Free energy of a spin-1/2 Heisenberg cluster on the Frucht graph

Quantum spins a, b, c, d, e, f, g, h, i, j, k, l of size 1/2 have H = ΣJ S·S′ = a·b + a·g + a·h + b·c + b·h + c·d + c·i + d·e + d·j + e·f + e·j + f·g + f·k + g·k + h·l + i·j + i·l + k·l. With ħ and Boltzmann's constant 1, bound F = −T ln Z at T = 1/2.

Bounds are rounded outwards (lower ones down, upper ones up), and the gaps between them come from the printed numbers.

There are 2¹² = 4096 states. With X = S(S + 1) = 3/4, the means mₙ of Hⁿ over them are m₁ = 0, m₂ = ΣJ²XX′/3 = (18×(3/4)²)/3 = 27/8 and, with three triangles, abh, dej and fgk, m₃ = (2/3)ΣΠ(JX) − ΣJ³XX′/6 = (2/3)(3×27/64) − (81/8)/6 = −27/32. Exact integer traces give the next ones as 477/16, −2895/128, 99585/256, −564879/1024.

Adding angular momenta, (a·b + a·h + b·h) ≥ −3/4, g·(a + k) ≥ −1, c·(b + d + i) ≥ −5/4, (d·e + d·j + e·j) ≥ −3/4, f·(e + g + k) ≥ −5/4, l·(h + i + k) ≥ −5/4 and i·j ≥ −3/4, so H ≥ −7. Parallel spins give the ceiling 9/2.

Z/4096 is the mean over the spectrum of φ(x) = exp(−2x), whose derivatives alternate in sign. A Gauss, Radau or Lobatto rule replaces the spectrum by a few weighted nodes with the same first K moments. It fixes none, one or both of those two ends as nodes, and the others are the roots of an orthogonal polynomial. By Hermite's remainder it overestimates Z if it has a node at −7, and otherwise underestimates it.
K = 2: Radau gives (27/419) φ(−7) + (392/419) φ(27/56) ≈ 77495 + 0.4, so F ≥ −9.788.
   Radau gives (6/7) φ(−3/4) + (1/7) φ(9/2) ≈ 3.841 + 2×10⁻⁵, so F ≤ −4.831.
K = 3: Lobatto gives 0.027909 φ(−7) + 0.8761 φ(−27/100) + (117/1219) φ(9/2) ≈ 33563 + 2 + 1×10⁻⁵, so F ≥ −9.370.
   Gauss, from the roots of 8x² + 2x − 27, gives 0.4661 φ((−1 − √217)/8) + 0.5339 φ((−1 + √217)/8) ≈ 23.79 + 0.02, so F ≤ −5.743.
K = 4: Radau, from the roots of 16848x² − 10292x − 49869, gives 0.0082491 φ(−7) + 0.56603 φ(−1.442) + 0.42572 φ(2.053) ≈ 9920 + 10 + 0.007, so F ≥ −8.761.
   Radau, from the roots of 768x² + 1228x − 1815, gives 0.31082 φ(−2.5322) + 0.6488 φ(0.9333) + (259/6421) φ(9/2) ≈ 49.20 + 0.10 + 5×10⁻⁶, so F ≤ −6.107.
K = 5: Lobatto, from the roots of 163326x² + 122171x − 423510, gives 0.003882 φ(−7) + 0.4060 φ(−2.027) + 0.5605 φ(1.279) + 0.02959 φ(9/2) ≈ 4669 + 23 + 0.04 + 4×10⁻⁶, so F ≥ −8.386.
   Gauss, from the roots of 24864x³ + 16816x² − 215428x − 35775, gives 0.161182 φ(−3.22475) + 0.6102 φ(−0.1645) + 0.2286 φ(2.713) ≈ 101.93 + 0.85 + 0.001, so F ≤ −6.475.
K = 6: Radau, from the roots of x³ − 0.4446x² − 7.979x + 1.879, gives 0.001515 φ(−7) + 0.2352 φ(−2.730) + 0.5881 φ(0.2340) + 0.1752 φ(2.941) ≈ 1822 + 55 + 0.4 + 0.0005, so F ≥ −7.928.
   Radau, from the roots of x³ + 2.4664x² − 5.8020x − 5.6693, gives 0.10023 φ(−3.6337) + 0.5235 φ(−0.7950) + 0.3597 φ(1.962) + 0.01657 φ(9/2) ≈ 143.6 + 2.6 + 0.007 + 2×10⁻⁶, so F ≤ −6.651.

Twenty traces took 28 s. Gaps are relative to −T ln 4096 − F, which is 2.77 at the last row's midpoint, and some odd K are skipped.
K | F ≥ | F ≤ | gap
6 | −7.928 | −6.651 | 46%
7 | −7.607 | −6.788 | 30%
8 | −7.308 | −6.857 | 16%
9 | −7.118 | −6.897 | 8.0%
10 | −7.014 | −6.917 | 3.5%
12 | −6.945 | −6.931 | 0.51%
14 | −6.9345 | −6.9330 | 0.054%
16 | −6.93345 | −6.93332 | 0.0047%
18 | −6.9333560 | −6.9333473 | 0.00031%
19 | −6.9333506 | −6.9333486 | 7.2×10⁻⁵%
For the lower bound at K = 6, the bond-by-bond floor −27/2 gives −12.313, and the floor −5.70 from a certified diagonalization gives −7.337.

The susceptibility has χT = tr M²e^(−H/T)/Z, with M = ΣSᶻ. The same rules bound that trace, on the spectrum weighted by M², and it is divided by the opposite bound on Z. The mean of M² over all states is ΣX/3 = 3, that of M²H is (2/9)ΣJXX′ = 9/4, and higher powers of H give 45/4, 1233/64, 6631/64, 59361/256. With K = 12:
T | F ≥ | F ≤ | χT ≥ | χT ≤
2 | −17.490 | −17.489 | 2.031 | 2.032
1 | −9.958 | −9.957 | 1.391 | 1.392
1/2 | −6.95 | −6.93 | 0.75 | 0.81
1/4 | −6.42 | −5.90 | 0.04 | 6.20
1/8 | −6.71 | −5.48 | 4×10⁻⁶ | no useful bound